Cutting a Möbius ladder with 8 rungs into fragments: lower bounds in the Hubbard model

The 16 sites have one orbital each, and the 24 bonds are 1–2–…–16, 1–9, 1–16, 2–10, 3–11, 4–12, 5–13, 6–14, 7–15 and 8–16. The Hamiltonian is H = −t Σ hᵢⱼ + U Σ nᵢ↑nᵢ↓, where hᵢⱼ = Σσ (c†ᵢσ cⱼσ + h.c.) hops along a bond. Here t = 1 and U = 4, so energies are in units of t.

We bound E₀, the lowest energy of this finite lattice model with 15 electrons, using interacting pieces of at most six sites.

Bounds are rounded outwards (lower ones down, upper ones up), unless marked “about”. Gaps and percentages come from the printed numbers.

From above, the best determinant found gives −10.689 and a matrix-product state of bond dimension 200 gives E₀ ≤ −12.384, with a hopping energy of −18.7. For a lower bound, put xᵢ = nᵢ − 1 and qᵢ = xᵢ²/2. Since Σxᵢ = −1, the on-site terms equal 4Σqᵢ − 2, and any multiple μ(Σxᵢ + 1) can be subtracted. If H is cut into pieces, E₀ is at least the sum of their lowest eigenvalues, each taken over all electron numbers N and spins S (Anderson's bound).

Start with the stars (a site and its neighbours). Each term is shared equally among those of the 16 pieces that contain it. Here μ = −1.2, which leaves a constant of −0.8. Like pieces share a row.

piece | how many | N, S | energy ≥
−0.5(h₁₂ + h₂₃ + h₂,₁₀) + q₁ + q₂ + q₃ + q₁₀ + 0.3(x₁ + x₂ + x₃ + x₁₀) | 16 | 4, 1 | −1.171

So E₀ ≥ −0.8 − 16×1.171 = −19.536. The pieces' ground states disagree: ⟨q₁⟩ is 0.089 in {1, 2, 3, 10} but 0.187 in {1, 2, 9, 16} (the symmetry-averaged trial state has 0.129). Moving a little of a term to the piece where it contributes the higher energy raises the sum.

The next table tunes the shares, then adds a free-electron piece that spans the whole graph (its minimum is −Σ|one-electron levels|), and then lets overlapping pieces trade terms Sᵢ·Sⱼ, xᵢxⱼ and longer hops that cancel in the sum. Each entry has its own tuned μ.

pieces | how many | sites in each | equal | tuned | free piece | trades | gap/hopping energy | seconds
bonds | 24 | 2 | −33.28 | −33.28 | −20.87 | −20.87 | 45% | 0.3
stars | 16 | 4 | −19.51 | −17.73 | −17.37 | −17.15 | 25% | 0.3
connected triples | 48 | 3 | −23.84 | −23.10 | −19.34 | −19.09 | 36% | 0.5
squares | 8 | 4 | −20.45 | −20.45 | −18.04 | −17.97 | 30% | 0.3
connected sets of four | 88 | 4 | −22.22 | −17.30 | −17.20 | −16.71 | 23% | 2.4
fused squares (joined in pairs where they share a bond) | 8 | 6 | −16.36 | −15.54 | −15.51 | −14.90 | 13% | 3.2
bonds with all their neighbours | 24 | 6 | −17.13 | −15.48 | −15.48 | −14.89 | 13% | 9.1

For the bonds with all their neighbours, the three steps remove 35%, 0% and 12% of the equal shares' gap. Without the free piece, the tuned bonds and connected triples do worse than simply dropping U, which gives about −22.81.

Here is a whole certificate on the fused squares, with the shares from the column “trades” rounded. Here μ = −0.8, which leaves a constant of −1.2. Copies are images under the symmetries of H. A piece's slack is its mean in the symmetry-averaged trial state less its bound.

piece | copies | N, S | energy ≥ | slack
−0.45(h₁₂ + h₂₃ + h₉,₁₀ + h₁₀,₁₁) + 0.05(h₁₃ + h₉,₁₁) − 0.18(h₁₉ + h₃,₁₁) − 0.03(h₁,₁₀ + h₂₉ + h₂,₁₁ + h₃,₁₀) − 0.1(h₁,₁₁ + h₃₉) − 0.67h₂,₁₀ + 0.5(q₁ + q₃ + q₉ + q₁₁) + 3(q₂ + q₁₀) + 0.19(x₁ + x₃ + x₉ + x₁₁) + 0.48(x₂ + x₁₀) − 0.05(x₁x₉ + x₃x₁₁) + 0.1x₂x₁₀ − 0.07(S₁·S₉ + S₃·S₁₁) + 0.14S₂·S₁₀ | 8 | 5, 1/2 | −1.428 | 0.233
−0.1(h₁₂ + h₁,₁₆ + h₂₃ + h₃₄ + h₄₅ + h₅₆ + h₆₇ + h₇₈ + h₈₉ + h₉,₁₀ + h₁₀,₁₁ + h₁₁,₁₂ + h₁₂,₁₃ + h₁₃,₁₄ + h₁₄,₁₅ + h₁₅,₁₆) − 0.05(h₁₃ + h₁,₁₅ + h₂₄ + h₂,₁₆ + h₃₅ + h₄₆ + h₅₇ + h₆₈ + h₇₉ + h₈,₁₀ + h₉,₁₁ + h₁₀,₁₂ + h₁₁,₁₃ + h₁₂,₁₄ + h₁₃,₁₅ + h₁₄,₁₆) + 0.1(h₁₇ + h₁,₁₁ + h₂₈ + h₂,₁₂ + h₃₉ + h₃,₁₃ + h₄,₁₀ + h₄,₁₄ + h₅,₁₁ + h₅,₁₅ + h₆,₁₂ + h₆,₁₆ + h₇,₁₃ + h₈,₁₄ + h₉,₁₅ + h₁₀,₁₆) + 0.06(h₁₈ + h₁,₁₀ + h₂₉ + h₂,₁₁ + h₃,₁₀ + h₃,₁₂ + h₄,₁₁ + h₄,₁₃ + h₅,₁₂ + h₅,₁₄ + h₆,₁₃ + h₆,₁₅ + h₇,₁₄ + h₇,₁₆ + h₈,₁₅ + h₉,₁₆) + 0.03(h₁₉ + h₂,₁₀ + h₃,₁₁ + h₄,₁₂ + h₅,₁₃ + h₆,₁₄ + h₇,₁₅ + h₈,₁₆) − 0.06(x₁ + x₂ + x₃ + x₄ + x₅ + x₆ + x₇ + x₈ + x₉ + x₁₀ + x₁₁ + x₁₂ + x₁₃ + x₁₄ + x₁₅ + x₁₆) | 1 | free | −2.345 | 0.716

So E₀ ≥ −1.2 − 8×1.428 − 2.345 = −14.969. The slacks of all copies add up to 2.580, which is this certificate's gap up to rounding, and 72% of that lies in the piece on {1, 2, 3, 9, 10, 11} and its images. The best entry in the table of all the cuts gives −14.89 ≤ E₀ ≤ −12.384.